Making a bootstrap see the offset charge of a Cooper-pair box with Josephson energy −2 cos φ + 0.25 cos 3φ

An island has H = 4(n − g)² + V in units of e²/2C, with V = −2 cos φ + 0.25 cos 3φ and offset charge g = 0.2. The phase has period 2π, and n = −i d/dφ counts Cooper pairs, with no cut-off. Bound the ground energy E₀.

Bounds, including those on the charging energy, ε and the shift, are rounded outwards (lower ones down, upper ones up). Gaps and percentages come from the printed numbers.

The charging energy is 4n² − 1.6n + 0.16. With u = exp(iφ), n − g has the same commutators as n, so squares alone can't prove more than the ground energy at g = 0. But charges are integers, which makes P = n(n − 1) nonnegative.

Subtracting
  0.7n(n − 1)
leaves the charging energy 3.3n² − 0.9n + 0.16, which is at least 0.0986 for all real n. Its offset can only raise the energy, so E₀ ≥ 0.0986 + min ε, where ε is the local energy of any exp F under 3.3n² + V. Take
  F = 0.41 cos φ − 0.01 cos 3φ
  ∂F = −0.41 sin φ + 0.03 sin 3φ
  ε = −0.27885 − 0.647 cos φ + 0.317955 cos 2φ − 0.047 cos 3φ − 0.04059 cos 4φ + 0.001485 cos 6φ
A sum of squares proves ε ≥ −0.72, so E₀ ≥ −0.6214. With other harmonics,
  F = 0.56 cos φ − 0.04 cos 2φ
  ε = −0.528 − 0.00416 cos φ − 0.01056 cos 2φ + 0.10216 cos 3φ + 0.01056 cos 4φ
Now ε ≥ −0.64, so E₀ ≥ −0.5414. On the charge states −1, 0, 1, 2,
  H = [5.76, −1, 0, 0.125; −1, 0.16, −1, 0; 0, −1, 2.56, −1; 0.125, 0, −1, 12.96],
and the vector (0.16, 1, 0.35, 0.02) gives E₀ ≤ −0.3543.

Level L imposes ⟨O†O⟩ ≥ 0 on products of up to L of V's exponentials, or up to L − 1 and one charge, and ⟨O†PO⟩ ≥ 0 on products of up to L − 1. The duals are checked exactly. The gap is the distance to the best upper bound, relative to the shift E₀(g) − E₀(0) ≈ 0.0986.

L | free moments | lower bound without P | with P | gap | seconds
1 | 9 | −0.695 | −0.668 | 3.2 | 0.02
2 | 26 | −0.4545 | −0.3609 | 0.051 | 0.04
3 | 44 | −0.45445950 | −0.35590531 | 3.3×10⁻⁶ | 0.1

A trial state with |n| ≤ 30 gives E₀ ≤ −0.35590498. At g = 0, the last bound without P and a similar trial state put E₀(0) in [−0.45445950, −0.45445949], so the shift lies in [0.09855418, 0.09855452]. At level 2 the heaviest term with P is about 1.3 O†PO, with O ≈ 1 − 0.1u − 0.2u⁻¹, rounded to tenths and without any smaller terms.

kept at level 3 (selected cases) | lower bound | part of the full gain
no P | −0.45446 | 0%
only ⟨P⟩ ≥ 0 | −0.43180 | 23.0%
⟨O†PO⟩ with up to one exponential | −0.36081 | 95.0%
everything | −0.35591 | 100%

The last optimum without P has ⟨n⟩ = g and ⟨n(n − 1)⟩ = −0.066, which no integer charge allows.

As the offset varies:

g | E₀, from level 3 and a trial state
0.1 | [−0.4286869, −0.4286867]
0.3 | [−0.2522330, −0.2522324]
0.4 | [−0.1522641, −0.1522634]
0.5 | [−0.1086363, −0.1086358]